Magnetization steps of spins 1/2 on an 11-site fragment of the honeycomb lattice

All 11 sites have spin s = 1/2. H = Σ J Sᵢ·Sⱼ over 10 bonds:
J = 1 on 1–2, 2–4, 3–5, 4–5, 4–6, 6–7, 7–8, 7–10, 8–11, 9–10
Bound the lowest energy E(S) of each total spin. With M the total Sᶻ, which M are provably the ground state's in H − hM?

Bounds on E(S) are rounded outwards (lower ones down, upper ones up), and the largest ε is rounded up. Gaps, steps and percentages come from the printed numbers.

The polarized state has E(11/2) = 10×0.25 = 2.5. A magnon Σ uᵢS⁻ᵢ lowers this by ε if εuᵢ = Σⱼ J sⱼ(uᵢ − uⱼ). Here Σⱼ J sⱼ is 0.5 on {1,3,9,11}, 1 on {2,5,6,8,10} and 1.5 on {4,7}, which leads to ε(ε − 1/2)(ε² − (3/2)ε + 1/4)²(ε² − (7/2)ε + 11/4)(ε³ − 3ε² + 2ε − 1/8) = 0. The largest ε is the top root of ε² − (7/2)ε + 11/4, just under 2.3091. Magnons are bosons whose hard cores and SᶻSᶻ repulsion (J > 0) only raise the energy, so E(11/2 − k) ≥ 2.5 − 2.3091k, and ε is the saturation field.

For S = 7/2, split H − (16/9)M into solvable pieces, whose minima add up to a lower bound. S(A) sums the spins on the sites A, and a ⊗ b → c gives the sizes of two spins and of their sum. M′ is a piece's own M:
  S₁·S₂ − M′ is least at 1/2 ⊗ 1/2 → 0: −3/4 − 1×0 = −3/4; likewise S₃·S₅, S₈·S₁₁ and S₉·S₁₀
  (4/9) S₂·S₄ − (4/9)M′ is least at 1/2 ⊗ 1/2 → 0: (4/9)×(−3/4) − (4/9)×0 = −1/3; likewise S₄·S₅, S₇·S₈ and S₇·S₁₀
  (2/9) S₄·S₆ − (2/9)M′ is least at 1/2 ⊗ 1/2 → 0: (2/9)×(−3/4) − (2/9)×0 = −1/6; likewise S₆·S₇
  (2/9) S₄·S(2,6) − (1/3)M′ is least at 1/2 ⊗ 1 → 1/2: (2/9)×(−1) − (1/3)×(1/2) = −7/18; likewise S₄·S(5,6), S₇·S(6,8) and S₇·S(6,10)
  (1/3) S₄·S(2,5,6) is least at 1/2 ⊗ 3/2 → 1: (1/3)×(−5/4) = −5/12; likewise S₇·S(6,8,10)
Bonds in several pieces get their full J: 4/9 + 1/3 + 2/9 = 1 on 2–4; 1/3 + 3×2/9 = 1 on 4–6 (and bonds equivalent by symmetry). The pieces' fields total 1 on 1, 3, 9, 11; 1 + 4/9 + 1/3 = 16/9 on 2, 5, 8, 10; 2×4/9 + 2×1/3 + 2/9 = 16/9 on 4, 7; 4×1/3 + 2×2/9 = 16/9 on 6. The field missing on single spins costs at most 4×(7/9)×(1/2) = 14/9. The sum is −4×3/4 − 4×1/3 − 2×1/6 − 4×7/18 − 2×5/12 − 14/9 = −155/18, so at M = S, E(S) ≥ −155/18 + (16/9)S.

A moment bound minimizes ⟨H⟩ requiring only ⟨O†O⟩ ≥ 0 for spin polynomials O of a given degree (at degree 3, scalars and vectors on connected sites), and that S² acts as S(S+1) in the moments used. From degree 2 it also uses two facts about a sector's lowest state: ⟨[H, Sᵢ·Sⱼ×Sₖ]⟩ = 0, and ⟨[O, [H, O]]⟩ ≥ 0 for O = Σ c Sᵢ·Sⱼ. At S = 7/2 the sizes are 15 (<0.1 s), 188 (0.2 s) and 229 (0.2 s) moments. Certified bounds on E(S), with the pieces retuned for each S:
S | multiplets | magnons ≥ | pieces ≥ | degree 1 ≥ | degree 2 ≥ | degree 3 ≥ | trial ≤
9/2 | 10 | 0.190 | 0.055 | −4.235 | 0.190 | 0.190 | 0.191
7/2 | 44 | −2.119 | −2.389 | −5.508 | −1.813 | −1.801 | −1.796
5/2 | 110 | −4.428 | −3.682 | −6.458 | −2.968 | −2.902 | −2.851
3/2 | 165 | −6.737 | −4.700 | −7.116 | −3.926 | −3.875 | −3.852
1/2 | 132 | −9.046 | −5.000 | −7.501 | −4.612 | −4.609 | −4.608

Relative to the spectrum's width, about 2.5 + 4.608 = 7.108, the worst gaps to the trial energies are 62% for magnons (at S = 1/2), 12% for pieces (at S = 3/2), 62% for degree 1 (at S = 9/2), 1.6% for degree 2 (at S = 5/2) and 0.72% for degree 3 (at S = 5/2).

M = S is lowest wherever its trial energy − hS is below the lower bound − hS′ of every other spin S′. That proves these steps below saturation:
  M = 1/2 between h = 0 and −3.875 + 4.608 = 0.733
  M = 3/2 between h = −3.852 + 4.609 = 0.757 and −2.902 + 3.852 = 0.95
  M = 5/2 between h = −2.851 + 3.875 = 1.024 and −1.801 + 2.851 = 1.05
  M = 7/2 between h = −1.796 + 2.902 = 1.106 and 0.19 + 1.796 = 1.986
  M = 9/2 between h = 0.191 + 1.801 = 1.992 and 2.5 − 0.191 = 2.309
The widest of these, at 7/11 of the full M, spans 38% of the saturation field. The graph is bipartite, so Lieb–Mattis gives S = 1/2 at h = 0 without any numerics.